Raising a 2-RDM bound without knowing the answer: 5 electrons in 6 orbitals of TiH(CH₃)⁺ with its Ti–H2 bond stretched to 2.80 Å

TiH(CH₃)⁺, linear at the metal, with its Ti–H2 bond stretched from 1.73 to 2.80 Å. Bond lengths in Å: Ti–C 2.07. We keep 5 electrons in 6 localized ROHF/def2-SVP orbitals of the doublet, and freeze the other 26. Filled in the mean field: 1 = σ(Ti–C), 2 = d(Ti). Half filled: 3 = s(H2). Empty: 4 = sd(Ti), 5 = d′(Ti), 6 = σ*(Ti–C).

H = Σ h_pq E_pq + ½ Σ (pq|rs)(E_pq E_rs − δ_qr E_ps), where E_pq = a_p†a_q + b_p†b_q, and a and b annihilate up and down electrons. Our bounds are for this finite model, defined by these rounded integrals, with h_pq = h_qp, (pq|rs) = (qp|rs) = (rs|pq) and all others zero. All energies are in millihartree.
h11 = −1967, h22 = −2057, h33 = −1384, h44 = −1722, h55 = −2048, h66 = −1655, h13 = 8, h14 = 139, h16 = −110, h34 = −16, h36 = −71, h46 = 294
(11|11) = 537, (11|22) = 335, (11|33) = 139, (11|44) = 289, (11|55) = 335, (11|66) = 370, (22|22) = 643, (22|33) = 190, (22|44) = 434, (22|55) = 612, (22|66) = 429, (33|33) = 609, (33|44) = 184, (33|55) = 190, (33|66) = 216, (44|44) = 358, (44|55) = 432, (44|66) = 343, (55|55) = 635, (55|66) = 427, (66|66) = 392
(12|12) = 3, (13|13) = 5, (14|14) = 14, (15|15) = 3, (16|16) = 87, (24|24) = 22, (25|25) = 13, (26|26) = 13, (34|34) = 3, (36|36) = 19, (45|45) = 23, (46|46) = 59, (56|56) = 13
(11|13) = −29, (11|14) = −30, (11|16) = −85, (11|34) = 2, (11|36) = 23, (11|46) = −54, (22|13) = −3, (22|14) = −53, (22|16) = 85, (22|34) = 6, (22|36) = 19, (22|46) = −128, (33|13) = 27, (33|14) = −7, (33|16) = 28, (33|34) = −28, (33|36) = −71, (33|46) = 3, (44|13) = −2, (44|14) = −33, (44|16) = 55, (44|34) = 5, (44|36) = 14, (44|46) = −80, (55|13) = −3, (55|14) = −52, (55|16) = 84, (55|34) = 6, (55|36) = 19, (55|46) = −127, (66|13) = −6, (66|14) = −43, (66|16) = 18, (66|34) = 2, (66|36) = 16, (66|46) = −89
(12|24) = −2, (12|26) = 6, (13|14) = 1, (13|16) = 13, (13|34) = −1, (13|36) = −4, (13|46) = 2, (14|16) = −11, (14|34) = −1, (14|36) = −2, (14|46) = 26, (15|45) = −2, (15|56) = 6, (16|34) = 1, (16|36) = −2, (16|46) = −32, (24|26) = −9, (34|36) = 7, (34|46) = −1, (36|46) = −6, (45|56) = −9

We want a good lower bound on the energy E of the lowest doublet, and will compare with a trial state only at the end. The variational 2-RDM (two-electron reduced density matrix) lower bound, or bootstrap, is a semidefinite program. Its unknowns are the one- and two-body moments (expectation values), and it minimizes ⟨H⟩ under conditions that the true state meets. The moments that it finds, the minimizer, need not be those of any state. They can be taken real, and averaged over spin rotations and the changes of orbitals' signs that leave H unchanged. For an open shell, averaging over rotations makes the program smaller but the bound weaker. We start with the sum rules ⟨N⟩ = 5, ⟨E_pq N⟩ = 5⟨E_pq⟩ and ⟨S²⟩ = ¾, and with ⟨O†O⟩ ≥ 0 for every O that removes two electrons (the P condition), adds two (Q) or moves one (G). At each step we try further conditions, going on to larger ones, up to a limit, if none gains much. We shortlist them by their results, and from that list keep the cheapest that gains at least two thirds as much as the best.

For orbital 1, say, n1 = E11, m1 = 2 − n1, q1 = n1 − 1, S1 is its spin, and z1, s1 and d1 project on zero, single and double occupation. Numbers are computed in floating point unless they are called proved. Proved bounds are rounded outwards. Unproved energies and gains can be off by 1 in their last digit, as we round them so that they add up. Working uses the printed numbers, an expectation value given without working uses the unrounded moments, and a 0 may be a small number rounded.

Step 1. P, Q and G give −6326.693. We show a few of the moments, rounded, in units of 10⁻⁴.
moment | meaning | minimizer
n4 | electrons in sd(Ti) | 6408
n5 | electrons in d′(Ti) | 3828
n6 | electrons in σ*(Ti–C) | 1008
q2n5 | excess electrons in d(Ti) times electrons in d′(Ti) | −1339
m1n6 | holes in σ(Ti–C) times electrons in σ*(Ti–C) | 1218
m1n4 | holes in σ(Ti–C) times electrons in sd(Ti) | 1165
S2·S3 | spin correlation of d(Ti) and s(H2) | −4849
S3·S4 | spin correlation of s(H2) and sd(Ti) | −2131
S3·S5 | spin correlation of s(H2) and d′(Ti) | −2119
E61² | a pair from σ(Ti–C) to σ*(Ti–C) | −2680
E64 | an electron from sd(Ti) to σ*(Ti–C) | −1321
E61 | an electron from σ(Ti–C) to σ*(Ti–C) | 1302

Erdahl's T1 condition is ⟨O†O + OO†⟩ ≥ 0 for any sum O of products of three annihilators. The three-body terms cancel. T2 is like T1, but for products of a creator followed by two annihilators. The negative eigenvalues of the whole T1 matrix, over spin orbitals, add up to −2921 in those units, with most weight on products of the orbitals 334 (22%), 146 (22%), 136 (15%) and 144 (10%). Those of T2 add up to −10703, led by 6†36 (7%), 6†46 (6%), 6†16 (6%) and 3†16 (6%).

To find the numbered tests, we scan thousands of simple inequalities at the minimizer, and pick a few that it breaks, favouring short ones with a large estimated gain.

(1) X = q2 + n5, the electrons in d(Ti) and d′(Ti) less 1, takes integer values, so X² ≥ X.
⟨X⟩ = ⟨q2 + n5⟩ = −702 + 3828 = 3126
⟨X²⟩ = ⟨1 + n5 − s2 + 2 d5 + 2 q2n5⟩ = 10000 + 3828 − 9281 + 2(27) + 2(−1339) = 1923
⟨½X(X − 1)⟩ = ½(1923) − ½(3126) = −601.5, which is impossible.

(2) An odd number of electrons in σ(Ti–C), sd(Ti) and σ*(Ti–C) leaves a net spin. With Y = m1 − 2 q3 − n4 − n6 + 1 and T = S1 + S4 + S6, Y + 2Tz is odd, so its square is at least 1, and averaging over rotations gives 3Y² + 4T² ≥ 3.
⟨Y²⟩ = ⟨5 + 3 m1 − 4 q3 − n4 − n6 + 2 z1 − 4 s3 + 2 d4 + 2 d6 − 4 m1q3 − 2 m1n4 − 2 m1n6 + 4 q3n4 + 4 q3n6 + 2 n4n6⟩ = 50000 + 3(842) − 4(300) − 6408 − 1008 + 2(237) − 4(9684) + 2(113) + 2(273) − 4(−122) − 2(1165) − 2(1218) + 4(−471) + 4(−120) + 2(777) = 1332
⟨T²⟩ = ⟨¾ s1 + ¾ s4 + ¾ s6 + 2 S1·S4 + 2 S1·S6 + 2 S4·S6⟩ = ¾(368) + ¾(6182) + ¾(461) + 2(−181) + 2(−101) + 2(62) ≈ 4818
⟨3Y² + 4T² − 3⟩ = 3(1332) + 4(4818) − 30000 = −6732, which is impossible.

Braces limit O to some orbitals. Three sets in braces give the orbitals for each of O's three factors. Doublet or quartet limits O to that spin. We can ask that a few orbitals have a positive reduced density matrix, with only the electron numbers and spins that the other orbitals can complete. Its higher moments are new unknowns, shared with any other condition on those orbitals.
A condition's cost is its number of Lagrange multipliers: one for an equation or inequality, and r(r + 1)/2 for each spin block with r rows, which makes 2034 for P, Q and G. Its least eigenvalue is that of its matrix at the current minimizer, in the moments' units, with a row for each distinct product of operators. Its gain is the rise in the bound when we add it and solve again. A density matrix has a row for each allowed state. Higher moments are chosen to make the least eigenvalue as large as possible, even where kept conditions share them.
To search for good orbitals for a type of condition, we estimate the gains of many choices, solve with up to three of the most promising, and list the best. Other candidates may just take the orbitals of a numbered test. In all we solve with 14 conditions, and list 7.
condition | cost | least eigenvalue | gain
(2) alone | 1 | – | 2.223
(1) alone | 1 | – | 2.226
(1) for every choice of orbitals | 15 | – | 2.226
T1 on {3,4,6} | 37 | −319 | 2.126
T1 on {3}{1,3}{1,4,6} | 39 | −245 | 3.488
quartet T2 on {3,4,6} | 45 | −188 | 1.168
density matrix of {3,4,6} | 104 | −24 | 3.740
We keep T1 on {3}{1,3}{1,4,6}, and the bound rises to −6323.205.

Step 2. From here on we mostly pick moments that have changed a lot, or that a test below depends on.
moment | meaning | last minimizer | minimizer
s2 | d(Ti) singly occupied | 9281 | 9643
S1·S2 | spin correlation of σ(Ti–C) and d(Ti) | −195 | −311
S3·S4 | spin correlation of s(H2) and sd(Ti) | −2131 | −3420
S3·S5 | spin correlation of s(H2) and d′(Ti) | −2119 | 236
E64 | an electron from sd(Ti) to σ*(Ti–C) | −1321 | −1878

The negative eigenvalues of T1 add up to −2256, led by 146 (31%), 144 (13%), 126 (10%) and 235 (9%). Those of T2 add up to −13376, led by 2†34 (7%), 2†23 (7%), 4†23 (7%) and 3†23 (7%).

(3) X = m1 + q2 + n5 takes integer values, so X² ≥ X.
⟨X⟩ = ⟨m1 + q2 + n5⟩ = 816 + (−354) + 2154 = 2616
⟨X²⟩ = ⟨1 + m1 + n5 + 2 z1 − s2 + 2 d5 + 2 m1q2 + 2 m1n5 + 2 q2n5⟩ = 10000 + 816 + 2154 + 2(215) − 9643 + 2(23) + 2(−353) + 2(143) + 2(−674) = 2035
⟨½X(X − 1)⟩ = ½(2035) − ½(2616) = −290.5, which is impossible.

(4) While σ(Ti–C) holds one electron, the other orbitals have spin 0 or 1, to make ½ in all. Then S1·S = ½(S² + S1² − (S − S1)²) is ¾ or −¼. So S1·S ≥ −¼ s1.
⟨S1·S⟩ = ⟨¾ s1 + S1·S2 + S1·S3 + S1·S4 + S1·S5 + S1·S6⟩ = ¾(387) + (−311) + 42 + (−213) + (−55) + (−110) ≈ −357
⟨¼ s1 + S1·S⟩ = ¼(387) + (−357) ≈ −260, which is impossible.

We solve with 14 conditions, and list 8.
condition | cost | least eigenvalue | gain
(3) alone | 1 | – | 0.291
(4) alone | 1 | – | 0.153
T1 on {1}{1,6}{4,6} | 16 | −106 | 1.433
quartet T2 on {1,4,6} | 45 | −78 | 0.411
(3) for every choice of orbitals | 60 | – | 0.291
density matrix of {1,4,6} | 104 | −11 | 2.000
density matrix of {3,4,6} | 104 | −8.2 | 0.934
T1 on {1,3,4,6} | 220 | −174 | 2.819
We keep the density matrix of {1,4,6}, and the bound rises to −6321.205.

Step 3.
moment | meaning | last minimizer | minimizer
n5 | electrons in d′(Ti) | 2154 | 697
S2·S3 | spin correlation of d(Ti) and s(H2) | −6234 | −4618
S3·S4 | spin correlation of s(H2) and sd(Ti) | −3420 | −4757
E43 | an electron from s(H2) to sd(Ti) | 1037 | 1299
E64 | an electron from sd(Ti) to σ*(Ti–C) | −1878 | −2052

The negative eigenvalues of T1 add up to −1397, led by 146 (17%), 334 (13%), 136 (12%) and 126 (10%). Those of T2 add up to −7315, led by 3†23 (6%), 4†34 (6%), 3†34 (5%) and 4†24 (5%).

T2′ extends T2 by letting each of its two squares add its own single annihilators, on any of the same orbitals, to O. Three-positivity is ⟨O†O⟩ ≥ 0 for every O with terms of degree one and three, with the three-body moments as new unknowns.
We solve with 24 conditions, and list 10.
condition | cost | least eigenvalue | gain
density matrix of {3,4,6} | 104 | −8.7 | 0.455
T1 on {1,3,4,6} | 220 | −143 | 0.947
quartet T2 on {1,3,4,6} | 300 | −71 | 0.209
T1 on {1,4}{1,2,6}{2,3,4,6} | 480 | −57 | 0.646
density matrix of {1,3,4,6} | 846 | −3.9 | 1.335
T1 on {1,3,4,5,6} | 875 | −143 | 1.081
three-positivity on {3,4,6} | 1094 | −59 | 0.350
T2 on {1,3,4,6}†{4,6}{1,3,6} | 1200 | −40 | 0.297
all of T1 | 2695 | −169 | 1.365
T2′ on {1,2,3,4,6}†{1,4}{1,2,4,6} | 2810 | −96 | 0.837
We keep T1 on {1,3,4,6}, and the bound rises to −6320.258.

Step 4.
moment | meaning | last minimizer | minimizer
n5 | electrons in d′(Ti) | 697 | 452
n6 | electrons in σ*(Ti–C) | 1156 | 1155
S2·S6 | spin correlation of d(Ti) and σ*(Ti–C) | 210 | 251
S3·S4 | spin correlation of s(H2) and sd(Ti) | −4757 | −5018
E64 | an electron from sd(Ti) to σ*(Ti–C) | −2052 | −2135

The negative eigenvalues of T1 add up to −574, led by 126 (23%), 233 (11%), 146 (10%) and 124 (9%). Those of T2 add up to −3451, led by 3†23 (8%), 4†24 (8%), 4†34 (6%) and 1†12 (4%).

(5) The spin of d(Ti) can couple to σ*(Ti–C) only while that holds one electron, and S2·S6 is −¾ in a singlet and ¼ in a triplet. So S2·S6 ≤ ¼ s6.
⟨¼ s6 − S2·S6⟩ = ¼(849) − 251 ≈ −39, which is impossible.

We solve with 8 conditions, and list 5.
condition | cost | least eigenvalue | gain
density matrix of {2,6} | 15 | −19 | 0.021
(5) for every choice of orbitals | 30 | – | 0.021
density matrix of {1,2,4,6} | 846 | −3.7 | 0.816
quartet T2 on {1,2,3,4,6} | 1275 | −139 | 0.149
all of T1 | 2695 | −87 | 0.418
We keep the density matrix of {1,2,4,6}, and the bound rises to −6319.442.

Step 5.
moment | meaning | last minimizer | minimizer
n5 | electrons in d′(Ti) | 452 | 245
S1·S2 | spin correlation of σ(Ti–C) and d(Ti) | −220 | −96
S3·S5 | spin correlation of s(H2) and d′(Ti) | 92 | −168
E64 | an electron from sd(Ti) to σ*(Ti–C) | −2135 | −2234
E41E46 | electrons from σ(Ti–C) to sd(Ti) and from σ*(Ti–C) to sd(Ti) | 157 | 135

The negative eigenvalues of T1 add up to −396, led by 234 (29%), 233 (27%), 126 (13%) and 244 (6%). Those of T2 add up to −2359, led by 4†24 (8%), 3†23 (7%), 5†35 (6%) and 4†23 (5%).

We solve with 6 conditions, and list 5.
condition | cost | least eigenvalue | gain
T1 on {1,3,4,5,6} | 875 | −13 | 0.103
density matrices of {1,3,4,6} and {1,4,5,6} | 1692 | −0.68 | 0.583
all of T1 | 2695 | −136 | 0.114
quartet T2 on {1,2,4,5,6}†{1,3,4,5,6}{2,3,4,5,6} | 2850 | −44 | 0.048
quartet T2 | 4095 | −59 | 0.072
We keep the density matrices of {1,3,4,6} and {1,4,5,6}, and the bound rises to −6318.859.

We stop here, as the conditions' gains have become small next to their total so far.

How much is still missing? The bound has risen by 7.834, while the sum of T2's negative eigenvalues, in units of 10⁻³, has gone from −1070 to −1107. But that sum can't see what T2 itself misses, so a small one doesn't mean a small gap. To know, we need an upper bound.
A configuration lists the number of electrons in each orbital. The upper bound comes from a trial state, here the lowest doublet eigenvector, at −6318.587. Its main configurations, with their weights rounded down, are 211100 88.3%, 211001 5.9%, 111101 3.0%, 011102 1.1%, 212000 0.51%, 112100 0.38%. So the gap was 8.106 and is now 0.272, with 97% of it closed.

These five additions cost 2901. Leaving out each addition in turn would lose 0.000, 0.000, 0.000, 0.736 and 0.583. So T1 on {1,3,4,6}, for one, could now be dropped. For comparison, P, Q and G would leave 1.344 with all of T1 at a cost of 2695, or 0.959 with all of T2′ at a cost of 30201.

For the member of the multiplet with Sz = S, which S₊ annihilates, instead of the average over rotations, P, Q and G alone would cost 5772 and leave an energy gap of 5.805.

For the conditions that we kept, the Lagrange multipliers write H as a constant plus terms with nonnegative expectation values (a sum-of-squares certificate, too long to print). Rounding them and the trial state, checking in exact arithmetic and rounding the result outwards proves −6318.860 ≤ E ≤ −6318.587.
Evaluating the certificate in the trial state shows where the remaining gap is, rounded so as to add up: 0.003 in P, 0.001 in G, 0.042 in the density matrix of {1,2,4,6} and 0.226 in the density matrices of {1,3,4,6} and {1,4,5,6}. The other conditions have under 0.001 each.